Partition function of an Ising spin glass on a 2×4 square grid

Spins σ = ±1 on sites a to h have H = −ΣJσσ′ over 10 bonds.
J = 1: cg
J = −1: cd, dh, gh
J = 2: ab, ae, bc, bf
J = −2: ef, fg
Bound ln Z at kT = 2.

Bounds are rounded outwards (lower ones down, upper ones up), and the gaps between them come from the printed numbers.

As a trial state, keep only the tree ae, bc, cd, dh, ef, fg, gh. Correlations multiply along it, with t₁ = tanh(1/2) = 0.4621 and t₂ = tanh(1) = 0.7616, so the other bonds' J⟨σσ⟩ are: ab via efghdc, −2t₁³t₂⁴; bf via cdhg, 2t₁³t₂²; cg via dh, −t₁³. Gibbs–Bogoliubov adds (−t₁³ + 2t₁³t₂² − 2t₁³t₂⁴)/T to 8 ln 2 + 4 ln cosh(1) + 3 ln cosh(1/2), so ln Z ≥ 7.615. Retuning the tree's correlations gives 7.619, with cd moving most, to −0.43.

If a random tree contains each bond with probability ρ, then H is the mean of tree models with couplings J/ρ, and convexity bounds ln Z from above. With the two trees
ab, ae, bf, cd, cg, dh, fg
ab, ae, bc, dh, ef, fg, gh
equally likely, ln Z ≤ 8 ln 2 + (9/2) ln cosh(1) + (3/2) ln cosh(2) + ln cosh(1/2) ≤ 9.605. Weighting all spanning trees by Π|J| makes ρ = |J| times the effective resistance: 33/68 on cg; 21/34 on bf; 49/68 on cd, dh, gh; 25/34 on ab, ae, ef; 13/17 on bc, fg. That gives 9.506.

Any n sites can hold Σρ ≤ n − 1, and within that limit the best ρ evens out |J|/ρ. Taking the densest part each time, and then contracting it, gives the bonds among a, b, e, f, with Σ|J| = 8 for three tree bonds; then bc, cg, fg, with Σ|J| = 5 for two tree bonds; then cd, dh, gh, with Σ|J| = 3 for two tree bonds. So ln Z ≤ 8 ln 2 + 3 ln cosh(4/3) + 2 ln cosh(5/4) + 2 ln cosh(3/4) ≤ 9.456, whatever the signs.

Splitting Z by the relative signs of some spins merges them into one, which feels the sum of their fields. Each line bounds one branch's ln Z with its own best ρ, after any constant ΣJσσ′/T among the merged spins.
a = f: field 4b − 2g; 7 ln 2 + ln cosh(2) + 2 ln cosh(5/4) + 2 ln cosh(3/4) ≤ 7.9651
a = −f: field 4e + 2g; 7 ln 2 + ln cosh(2) + 2 ln cosh(1) + 3 ln cosh(2/3) ≤ 7.6671
a = f = c: field 6b − d − g; 6 ln 2 + ln cosh(3) + 3 ln cosh(2/3) ≤ 7.0907
a = f = −c: field 2b + d − 3g; 6 ln 2 + ln cosh(3/2) + ln cosh(1) + 2 ln cosh(3/4) ≤ 5.9647
a = −f = c: field 2b − d + 4e + 3g; 6 ln 2 + ln cosh(2) + ln cosh(3/2) + ln cosh(1) + 2 ln cosh(3/4) ≤ 7.2897
a = −f = −c: field −2b + d + 4e + g; 6 ln 2 + ln cosh(2) + ln cosh(1) + 3 ln cosh(2/3) ≤ 6.5402
a = f = c = h: field 6b − 2d − 2g; 5 ln 2 + ln cosh(3) + 2 ln cosh(1) ≤ 6.64263
a = f = c = −h: field 6b; 5 ln 2 + ln cosh(3) ≤ 5.77507
a = f = −c = h: field 2b − 4g; 5 ln 2 + ln cosh(2) + ln cosh(1) ≤ 5.22452
a = f = −c = −h: field 2b + 2d − 2g; 5 ln 2 + 3 ln cosh(1) ≤ 4.76708
a = −f = c = h: field 2b − 2d + 4e + 2g; 5 ln 2 + ln cosh(2) + 3 ln cosh(1) ≤ 6.09209
a = −f = c = −h: field 2b + 4e + 4g; 5 ln 2 + 2 ln cosh(2) + ln cosh(1) ≤ 6.54953
a = −f = −c = h: field −2b + 4e; 5 ln 2 + ln cosh(2) + ln cosh(1) ≤ 5.22452
a = −f = −c = −h: field −2b + 2d + 4e + 2g; 5 ln 2 + ln cosh(2) + 3 ln cosh(1) ≤ 6.09209
The table sums Z over the branches, giving each its own retuned tree for the lower bound. The spins are picked greedily for the upper bound, in an untimed search. Gaps are relative to ln Z − 8 ln 2, which by enumeration is 2.514.
spins merged | ln Z ≥ | ln Z ≤ | gap | time
af | 7.937 | 8.521 | 23% | 0.05 s
afc | 7.963 | 8.229 | 11% | 0.09 s
afch | 8.058 | 8.059 | 0.040% | 0.01 s

Of three rings of 4 bonds, all are frustrated. Enumeration gives the levels −10 (×12), −6 (×60), −2 (×56), 2 (×56), … and ln Z = 8.059. Bethe's choice ρ = 1 gives 8.628, which the bounds already show to be too high. At other temperatures, without branching, ln Z is bounded as follows.
T | tree ≥ | exact | reweighted ≤
8 | 5.71 | 5.76 | 5.84
4 | 6.17 | 6.32 | 6.68
1 | 11.99 | 12.57 | 16.82
1/2 | 21.56 | 22.49 | 32.70